Quantum Max Cut on a graph with 9 vertices and 15 edges, with weights

On 9 qubits, hᵢⱼ = (1 − SWAPᵢⱼ)/2 projects on a singlet. Bound the top eigenvalue λ of Σ w hᵢⱼ over the 15 edges:
w = 2 on 1–2, 1–3, 2–3, 4–8, 4–9, 5–6, 5–7, 6–7, 8–9
w = 1 on 1–8, 2–9, 3–4, 4–5, 6–9, 7–8

Bounds are rounded outwards (lower ones down, upper ones up). Percentages come from the printed bounds, and the share of λ that the matching achieves is rounded down.

Any state's score bounds λ from below. A maximum cut, {1,3,5,7,9} | {2,4,6,8}, misses 1–3, 4–8, 5–7, and scores 18/2 as a product state. Singlets on the matching 1–3, 4–8, 5–7, 6–9 leave 1/4 on the other edges, and score 7 + 17/4 = 11.25.

From above, a star of d edges has Σh ≤ (d+1)/2, so the positive parts of 2⟨h⟩ − 1 form a fractional matching. Its dual, yᵢ + yⱼ ≥ w with y = 1 on every vertex, gives λ ≤ (24 + 9)/2 = 16.5.

Squares of Hermitian operators are nonnegative, and expand by h² = h and {hᵢⱼ, hᵢₖ} = (hᵢⱼ + hᵢₖ − hⱼₖ)/2. Images are under the 12 symmetries generated by (2 3)(4 9)(5 6), (1 2)(6 7)(8 9) and (1 5)(2 6)(3 7)(4 8).
  (6 − 3(h₁₈ + h₇₈) − 2(h₄₈ + h₈₉))² = 36 − 16.5(h₁₈ + h₇₈) − 12(h₄₈ + h₈₉) − 3(h₁₄ + h₁₉ + h₄₇ + h₇₉) − 4.5h₁₇ − 2h₄₉, weight 6, 3 images
  (3 − 2(h₁₂ + h₁₃ + h₂₃))² = 9 − 6(h₁₂ + h₁₃ + h₂₃), weight 33, 2 images
  (3 − 2(h₄₈ + h₄₉ + h₈₉))² = 9 − 6(h₄₈ + h₄₉ + h₈₉), weight 7
The weighted sum is ≥ 0, with constant 3×6×36 + 2×33×9 + 7×9 = 1305. Dropping non-edges, each coefficient of −h should reach 99w:
  1–2, 1–3, 2–3, 5–6, 5–7, 6–7: 33×6 = 198
  1–8, 2–9, 3–4, 4–5, 6–9, 7–8: 6×16.5 = 99
  4–8, 4–9, 8–9: 2×6×12 + 6×2 + 7×6 = 198
So λ ≤ 1305/99 < 13.1819.

Diagonalization certifies 12.38182 ≤ λ ≤ 12.38183. Measured from the lower end, the stars are 33% off and these squares 6.5%. At level k of a hierarchy, a semidefinite program finds the best sum of squares of degree-k polynomials in Paulis or swaps:
  Pauli level 1 (6 moments): λ ≤ 17.2501, 39% off
  swap level 1 (48 moments): λ ≤ 12.7432, 2.9% off
  Pauli level 2 (48 moments): λ ≤ 12.6383, 2.1% off
  swap level 1 plus products of two edges (153 moments, 0.1 s): λ ≤ 12.38239, 0.0046% off

Uncertified ⟨h⟩ at swap level 1 (in brackets, one of several top eigenstates, symmetrized), for one edge of each symmetry class: 0.50 (0.49) on 1–2, 0.65 (0.62) on 1–8, 0.48 (0.47) on 4–8. The relaxation puts 12.037 on the 36 pairs within {1…9}, where a total spin ≥ 1/2 allows (9 − 1)(9 + 3)/8 = 12. That constraint alone gives 12.7391, closing 1% of the gap.

Total spin 9/2 scores 0. For each lower total spin S, the top eigenvalue, and its bound from swap level 1 with ⟨hS²⟩ = S(S+1)⟨h⟩ imposed:
  S = 7/2, irrep [8,1], dimension 9 − 1 = 8: 4.5; bound 4.709
  S = 5/2, irrep [7,2], dimension 36 − 9 = 27: x/2 ≈ 8.058, where x⁴ − 47x³ + 808x² − 6016x + 16368 = 0; bound 8.705
  S = 3/2, irrep [6,3], dimension 84 − 36 = 48: 11.105; bound 11.532
  S = 1/2, irrep [5,4], dimension 126 − 84 = 42: 12.382; bound 12.726
Only S = 1/2 has a bound reaching λ.

By the printed squares alone, the matching achieves 11.25/13.1819 ≥ 85.3% of λ.